A moment bootstrap for the spinless model with two repulsions on the honeycomb lattice at n = 1/2

Spinless fermions move on an infinite two-dimensional lattice with sites A and B in each cell. Each cell's bonds, with the far end's cell offset in brackets, are of two types:
  α: A–B, B–A(1,0), B–A(0,1), with t = 1, V = 3
  β (farther pairs): A–A(1,0), B–B(1,0), A–A(0,1), B–B(0,1), A–A(1,−1), B–B(1,−1), with t = 0, V = 0.75
Each site has nine bonds.

  H = Σ_bonds [−t T_ij + V q_i q_j],

with T_ij = c†_i c_j + h.c. and q_i = n_i − ½. There are n = 1/2 fermions per site, or 1 per cell, and e is the ground-state energy per site. Which families of operators raise the lower bound on e most?

Bounds on e are rounded outwards (lower ones down, upper ones up), and a tiny safety margin can shift even round values. Gaps and percentages come from the rounded bounds.

For any operators O_a, the matrix ⟨O_a† O_b⟩ is positive semidefinite. The expectation values (moments) of a ground state averaged over the symmetries of H, particle–hole included, obey this. So the least energy of all symmetric moments that do, and that have the given density, is a lower bound, which a sum of squares certifies. Sites are named by position, so B10 is site B of cell (1,0). The equation of motion
  [c(A11), H] = −[c(B01) + c(B10) + c(B11)] + 0.75 [q(A01) + q(A02) + q(A10) + q(A12) + q(A20) + q(A21)] c(A11) + 3 [q(B01) + q(B10) + q(B11)] c(A11)
suggests which O to try.

Positive density matrices on single bonds, kept throughout, give e ≥ −3.1876. At that optimum the amplitudes g = ⟨c†_i c_j⟩ around a site have Σg² = 3 × 0.500² + 6 × 0.000² ≈ 0.750, above Pauli's limit ⟨n⟩(1 − ⟨n⟩) = 0.500 × 0.500 ≈ 0.250. Operators are taken from windows: those of radius 0 to 3, counted in bonds, around the sites A00 A01 hold 2, 15, 40 and 77 sites. Taking as O every c_i and c†_i in the largest window gives −2.4761. With windows of radius 0, 1, 2 and 3 this bound is −3.1876, −2.4906, −2.4785 and −2.4761.

Upper bounds come from trial states. Uncorrelated sites, filled at random, have energy 0. A Hartree–Fock state (densities that differ by up to 0.28 on equivalent sites) gives e ≤ −1.0996. Separate strips holding 22/27 of the bonds, in matrix-product states of bond dimension 50, give e ≤ −1.0788. A gap is the distance from a lower bound to −1.0996, relative to the energy 1.0996 gained over the uncorrelated sites.

Each round now tries every remaining family and keeps the best. One-site operators fill the window of radius 2, and the others that of radius 1, which has 41 bonds. Here a pair i, j is a bond; a triple i, j, k is any three connected sites; l is two bonds from i. Adjoints are included. The 6-site ρ is the density matrix of the sites B00 A01 B01 A10 B10 A11. A ground state also has ⟨[H, O]⟩ = 0, which is tried for number-conserving O of low degree whose equation needs no new moments. Each entry is the rise of the rounded lower bound, in percent of the distance 1.3765 from −2.4761 to the upper bound, and 0 stands for anything under 0.05.
family | new moments at first | round 1 | round 2
{n_i, c†_i c_j} | 167 | 90.0 | 0.5
c_i c_j | 53 | 57.3 | 0
q_i c_j | 250 | 91.1 | kept
q_i q_j | 79 | 81.7 | 0
c_i c_j c_k | 809 | 81.7 | 0.2
c†_i c_l | 183 | 0 | 0
c_i c_l | 107 | 0 | 0
q_i c_l | 494 | 73.6 | 1.9
6-site ρ | 38 | 81.7 | 0
⟨[H, O]⟩ = 0 | 0 | no equations | 0
Most of what {n_i, c†_i c_j} offered in round 1 is also supplied by q_i c_j. Most of what q_i q_j offered in round 1 is also supplied by q_i c_j.

In the ladder each row adds to those above it. The last columns are some uncertified means at one optimum. Sums and limits use their unrounded values.
added | moments | largest matrix | seconds for this solve alone | lower bound | gap | T_ij on α | q_i q_j on α | q_i q_j on β | Σg² | Pauli's limit
bonds only | 3 | 2 | <0.1 | −3.1876 | 190% | 1.000 | −0.250 | −0.250 | 0.750 | 0.250
c_i | 30 | 77 | <0.1 | −2.4761 | 125% | 0.526 | −0.250 | −0.250 | 0.207 | 0.250
q_i c_j | 280 | 159 | 0.6 | −1.2221 | 11% | 0.480 | −0.112 | 0.001 | 0.173 | 0.250
q_i c_l | 947 | 253 | 3 | −1.1958 | 8.7% | 0.481 | −0.109 | 0.007 | 0.174 | 0.250
all the others at once | 2180 | 258 | 9 | −1.1885 | 8.1% | 0.489 | −0.107 | 0.012 | 0.179 | 0.250

From the bound −1.1958 after round 2, leaving out q_i c_j costs 0.2666; c_i costs 0.0697; q_i c_l costs 0.0263.

The gap 0.0889 of the best bound splits among the terms of H by the difference of their uncertified means:
term | coefficient per site | mean in the bound | in the best trial state | part of the gap
T_ij on α bonds | −1.5 | 0.4888 | 0.5089 | −0.030
q_i q_j on α bonds | 4.5 | −0.1070 | −0.0841 | 0.103
q_i q_j on β bonds | 2.25 | 0.0117 | 0.0187 | 0.016

Result: −1.1885 ≤ e ≤ −1.0996, a gap of 8.1%.